Two qubits with YY coupling, and two modes with longitudinal and rotating-wave coupling

With Pauli matrices X, Y, Z and untruncated oscillators a and b, in units of a's quantum,
H = 0.5Y₁Y₂ + a†a + b†b + 0.5(Z₁ − Z₂)(a + a†) + [(0.3(X₁ + X₂) − 0.3i(Y₁ + Y₂))b† + h.c.].
Bound the ground energy E from below, by sums of squares and by constraints on the ground state's moments.

Bounds are rounded outwards (lower ones down, upper ones up). Gaps and percentages come from the printed numbers, unless stated otherwise.

H is real and commutes with Z₁Z₂(−1)^(b†b) and the relabelling (2 → 1, 1 → 2, a → −a). A Ritz state with up to 12 quanta gives E ≤ −1.21146587, which is S ≈ 0.711 below the uncoupled level at −0.500. Dropping the squares A†A with A = 0.5(Z₁ − Z₂) + a and A†A with A = 0.3(X₁ + X₂) − 0.3i(Y₁ + Y₂) + b leaves −0.86 − 0.18(Z₁ + Z₂) − 0.18X₁X₂ + 0.32Y₁Y₂ + 0.5Z₁Z₂, so E ≥ −1.5000, a gap of 0.41 S.

Any other squares A†A may be dropped too, if what remains acts on the qubits alone. Letting A combine a, a†, b, b† and qubit operators of the same symmetry gives −1.3811, closing 41% of that gap. Further terms in A, the best pair first, with the runners-up in brackets:
Y₁Y₂b and Y₁Y₂b†: −1.3294, 59% closed (in their place, the pair with X₁X₂a would reach about −1.3355 and that with Y₁Y₂a −1.3362).
X₁X₂a and X₁X₂a†: −1.2794, 76% closed (in their place, the pair with Y₁Y₂a would reach about −1.2818 and that with (X₁Z₂b − Z₁X₂b) −1.2998).
(i(Y₁b − Y₂b)) and (i(Y₁b† − Y₂b†)): −1.2493, 87% closed (in their place, the pair with (X₁Z₂b − Z₁X₂b) would reach about −1.2493 and that with (X₁a − X₂a) −1.2647).
(X₁a − X₂a) and (X₁a† − X₂a†): −1.2330, 93% closed (in their place, the pair with (i(Y₁Z₂a − Z₁Y₂a)) would reach about −1.2330 and that with X₁X₂b −1.2467).
(i(Y₁Z₂a − Z₁Y₂a)) and (i(Y₁Z₂a† − Z₁Y₂a†)): −1.2321, 93% closed (in their place, the pair with X₁X₂b would reach about −1.2321 and that with Z₁Z₂b −1.2323).

Pruned and rounded, such a certificate is H = R + Σ Qᵢⱼvᵢ†vⱼ, with Q positive semidefinite and given by its lower triangle:
v = (Z₁ − Z₂, i(X₁Y₂ − Y₁X₂), a, a†, X₁X₂a, X₁X₂a†),
Q = [0.132; −0.045, 0.132; 0.229, −0.021, 0.477; 0.021, −0.021, 0, 0.023; −0.021, 0.229, 0.022, 0, 0.477; −0.021, 0.021, 0, −0.022, 0, 0.023].
v = (X₁ + X₂, i(Y₁ + Y₂), X₁Z₂ + Z₁X₂, i(Y₁Z₂ + Z₁Y₂), b, b†, Y₁Y₂b, Y₁Y₂b†),
Q = [0.057; −0.007, 0.113; −0.013, −0.088, 0.077; −0.038, 0.007, 0.013, 0.057; 0.123, −0.102, 0.049, −0.027, 0.459; 0.027, 0.048, −0.049, −0.027, 0, 0.041; 0.027, −0.102, 0.049, −0.123, −0.04, 0, 0.459; 0.027, 0.048, −0.049, −0.027, 0, 0.04, 0, 0.041].
Expanding reproduces H's terms with oscillators, here up to adjoints and relabelling:
Z₁a: 0.229 + 0.021 + 0.229 + 0.021 = 0.5
X₁b: 0.123 + 0.027 + 0.123 + 0.027 = 0.3
iY₁b: 0.102 + 0.048 + 0.102 + 0.048 = 0.3
a†a: 0.477 + 0.023 + 0.477 + 0.023 = 1
b†b: 0.459 + 0.041 + 0.459 + 0.041 = 1
iX₁Y₂a: 0.021 − 0.021 + 0.021 − 0.021 = 0
X₁Z₂b: 0.049 − 0.049 + 0.049 − 0.049 = 0
iY₁Z₂b: 0.027 − 0.027 + 0.027 − 0.027 = 0
X₁X₂a†a: 2·0.022 − 2·0.022 = 0
Y₁Y₂b†b: −2·0.04 + 2·0.04 = 0
What remains is R = −1.264 + 0.024(Z₁ + Z₂) − 0.012(X₁X₂ − Y₁Y₂) + 0.024Z₁Z₂, whose lowest eigenvalue gives E ≥ −1.294. This short version closes 71% of the first gap.

Allowing every A that is linear in the oscillators is the same as minimizing ⟨H⟩ over moments of degree 2 with all ⟨A†A⟩ ≥ 0, and gives −1.2305. An eigenstate also has ⟨[H, O]⟩ = 0, which that optimum violates. Of the most violated cases, these four gain most, with shares from unrounded bounds:
[H, Z₁a] = −0.5 + 0.5Z₁Z₂ − Z₁a + iX₁Y₂a − 0.6(X₁ab − X₁b†a) − 0.6i(Y₁ab + Y₁b†a) has the mean 0.059. Imposed alone, it closes 17% of what is left.
[H, iX₁Y₂a] = −0.5(X₁X₂ + Y₁Y₂) + Z₁a − iX₁Y₂a − X₁X₂a² − X₁X₂a†a − Y₁Y₂a² − Y₁Y₂a†a − 0.6(X₁Z₂ab + X₁Z₂b†a) + 0.6i(Z₁Y₂ab − Z₁Y₂b†a) has the mean 0.059. Imposed alone, it closes under 1% of what is left.
[H, X₁b] = −0.3 − 0.3Z₁ − 0.3X₁X₂ + 0.3iX₁Y₂ − X₁b − iZ₁Y₂b + i(Y₁ab + Y₁a†b) + 0.6(Z₁b² − Z₁b†b) has the mean 0.0017. Imposed alone, it closes under 1% of what is left.
[H, iY₁Z₂b] = −0.3Z₂ + 0.3iY₁X₂ + 0.3(Y₁Y₂ − Z₁Z₂) − X₂b − iY₁Z₂b + X₁Z₂ab + X₁Z₂a†b − 0.6i(Y₁X₂b² − Y₁X₂b†b) + 0.6(Y₁Y₂b² + Y₁Y₂b†b − Z₁Z₂b² − Z₁Z₂b†b) has the mean 0.0017. Imposed alone, it closes under 1% of what is left.
A ground state has ⟨O†[H, O]⟩ ≥ 0 as well, since O cannot lower its energy. The cases that limit the fourth moments are
O = a²: ⟨Z₁a†²a − Z₂a†²a + 2a†²a²⟩ ≤ 0.
O = ab: ⟨0.3(X₁a†b†a + X₂a†b†a) − 0.3i(Y₁a†b†a + Y₂a†b†a) + 0.5(Z₁a†b†b − Z₂a†b†b) + 2a†b†ab⟩ ≤ 0.
O = b²: ⟨0.6(X₁b†²b + X₂b†²b) − 0.6i(Y₁b†²b + Y₂b†²b) + 2b†²b²⟩ ≤ 0.

In the table O runs over the products whose commutator fits the degree, and ⟨Oᵢ†[H, Oⱼ]⟩ is a positive matrix.
constraints | moments | lower bound | gap/S | time
degree 2: squares | 40 | −1.2305 | 0.027 | 20 ms
and [H, O] | 40 | −1.2231 | 0.016 | 10 ms
and O†[H, O] | 40 | −1.2231 | 0.016 | 20 ms
degree 4: squares alone | 165 | −1.2305 | 0.027 | 0.1 s
and O†[H, O] for O = a², ab, b² | 165 | −1.2129 | 0.0020 | 0.1 s
and [H, O] | 165 | −1.21187 | 5.7e-4 | 0.1 s
and O†[H, O] | 165 | −1.21146595 | 1.1e-7 | 0.4 s
Squares of degree 4 alone gain nothing, as their quartic terms cannot cancel. The solver's residuals are bounded with the ground state's ‖aᵏψ‖ ≤ 1 and ‖bᵏψ‖ ≤ 1.2ᵏ, which follow from taking those powers for O. Maximizing ⟨H⟩ under the last row's constraints gives E ≤ −1.191 with no trial state.

With ⟨H⟩ held below the Ritz bound, the sixth row encloses these moments of the equal mixture of ground states:
moment | first row's optimum (uncertified) | proved
⟨Y₁Y₂⟩ | −0.422 | [−0.391, −0.385]
⟨Z₁a⟩ | −0.857 | [−0.828, −0.825]
⟨X₁b⟩ | −0.055 | [−0.066, −0.064]
⟨iY₁b⟩ | −0.038 | [−0.0443, −0.0436]
⟨a²⟩ | 0.857 | [0.825, 0.828]
⟨a†a⟩ | 0.791 | [0.744, 0.748]
⟨b†b⟩ | 0.016 | [0.0207, 0.0215]